12 particles with the Riesz repulsion 1/r² in a periodic 3D cell

12 identical classical particles lie in a periodic cell of volume 12, which is a right prism over a 60° rhombus, with c/a = √(8/3). They and their images interact by v(r) = 1/r², in a uniform neutralizing background. Enclose e₀, the least value of the energy per particle e.

Bounds, including those on the frustration, are rounded outwards (lower ones down, upper ones up). Gaps come from the printed bounds.

The edges are 2.04, 2.04, 3.331, and the wave exp(2πik·x) with indices (n₁ n₂ n₃) has k² = q/99.844, where q = 32n₁² + 32n₂² + 9n₃² − 32n₁n₂. Take Ewald's split v = s + w with s = ∫ exp(−τr²) dτ over τ > π, and let a hat denote the Fourier transform. Then e = b + ½ Σ s(r) + ½ Σ m ŵ(k). The first sum is over a particle's partners and images, averaged over particles, and the second over k ≠ 0, with m = |Σ exp(2πik·x)|²/144. The constant is b = [−ŝ(0) − w(0)]/2 = −4.712389. Both sums are nonnegative, so e₀ ≥ −4.713.

A Bravais lattice fits if its reciprocal basis has integer indices with determinant ±12. The best found are:
basis | q | first three r (partners) | ½ Σ s | ½ Σ m ŵ | e, at most
(1 0 3) (1 0 −3) (0 2 0) | 113, 113, 128 | 1.02 (2), 1.11 (2), 1.161 (8) | 0.09721 | 0.08711 | −4.52806
(1 0 3) (1 0 −3) (1 2 −2) | 113, 113, 132 | 1.02 (2), 1.097 (4), 1.161 (2) | 0.09811 | 0.08689 | −4.52738
(1 2 0) (1 −1 −2) (1 −1 2) | 96, 132, 132 | 1.02 (4), 1.178 (6), 1.317 (4) | 0.1061 | 0.0953 | −4.5109
(1 2 1) (1 −1 1) (2 1 −2) | 105, 105, 132 | 0.976 (2), 1.14 (4), 1.178 (6) | 0.10675 | 0.09474 | −4.5108
The best of 304 numerical descents is lower by 0.00086. A particle's nearest partners average 4 at 1.06–1.07, 3.33 at 1.11–1.13, 1 at 1.16–1.17, 1.33 at 1.18–1.19, 1.33 at 1.20–1.21 and 0.67 at 1.24, and its verified energy gives e₀ ≤ −4.52892.

Following Delsarte and Yudin, move a function g(x) = Σ g_k cos(2πk·x)/12 from the first sum to the second. Both stay nonnegative if g lies below s summed over images and g_k ≥ −ŵ(k), and the bound rises by [g₀ − g(0)]/2. Linear programs find g, and Taylor bounds on boxes prove the inequality. Gaps are relative to the 0.183 between b and the upper bound. Unused waves have g_k = 0, so their ½ Σ m ŵ is dropped, which is listed for the best trial on the same scale. The relaxed (dual) optimum can give an unused wave an impossible m ≤ −0.002, and the first with k² < 5.5 is named.
q up to | waves | lower bound | gap | dropped | violated | seconds
36 | 10 | −4.689 | 87% | 48% | m(1 1 1) = −0.25 | 0.2
68 | 34 | −4.632 | 56% | 47% | m(0 0 3) = −0.44 | 0.2
113 | 66 | −4.5984 | 38% | 22% | m(2 1 3) = −0.054 | 0.5
240 | 196 | −4.53692 | 4.4% | under 0.1% | m(2 2 4) = −0.40 | 0.6
356 | 336 | −4.53311 | 2.3% | under 0.1% | m(4 3 0) = −0.081 | 0.8
473 | 548 | −4.53296 | 2.2% | under 0.1% | m(3 3 5) = −0.063 | 0.9
So −4.53296 ≤ e₀ ≤ −4.52892.

Some waves of the best certificate, with m averaged over those related by symmetry (uncertified; 0 means zero within the solvers' tolerance):
indices | number | q | k | ŵ | ŵ + g_k | m, relaxed | m, trial
(0 0 1) | 2 | 9 | 0.300 | 4.73 | 4.80 | 0 | 0
(1 1 0) | 6 | 32 | 0.566 | 0.865 | 0.826 | 0 | 6×10⁻⁷
(0 0 2) | 2 | 36 | 0.600 | 0.692 | 0.659 | 0 | 9×10⁻⁶
(1 1 1) | 12 | 41 | 0.641 | 0.531 | 0.473 | 0 | 1×10⁻⁵
(1 1 2) | 12 | 68 | 0.825 | 0.147 | 0.0860 | 0 | 0.0002
(0 0 3) | 2 | 81 | 0.901 | 0.0836 | 0.0340 | 0 | 0
(2 1 0) | 6 | 96 | 0.981 | 0.0448 | 0 | 0.010 | 3×10⁻⁵
(2 1 1) | 12 | 105 | 1.025 | 0.0311 | 0.00022 | 0 | 0.014
(1 1 3) | 12 | 113 | 1.064 | 0.0226 | 0 | 0.28 | 0.32
(2 2 0) | 6 | 128 | 1.132 | 0.0126 | 0 | 0.33 | 0.76
(2 1 2) | 12 | 132 | 1.150 | 0.0108 | 0 | 0.23 | 0.058
(2 2 1) | 12 | 137 | 1.171 | 0.00891 | 0 | 0.30 | 0.093
(0 0 4) | 2 | 144 | 1.201 | 0.00683 | 0 | 0.23 | 4×10⁻⁷
(2 2 2) | 12 | 164 | 1.282 | 0.00322 | 0.0022 | 0 | 0.0036
(3 2 1) | 24 | 233 | 1.528 | 0.000264 | 0.0017 | 0 | 0.011
Over all waves, and from unrounded values, the trial's ½ Σ (ŵ + g_k) m is 15% of the gap, with 5% from (3 2 1), and its pairs' s − g is the rest.

The infinite fcc crystal has e = −4.53718. This cell provably frustrates it, by between 0.0042 and 0.0083 per particle.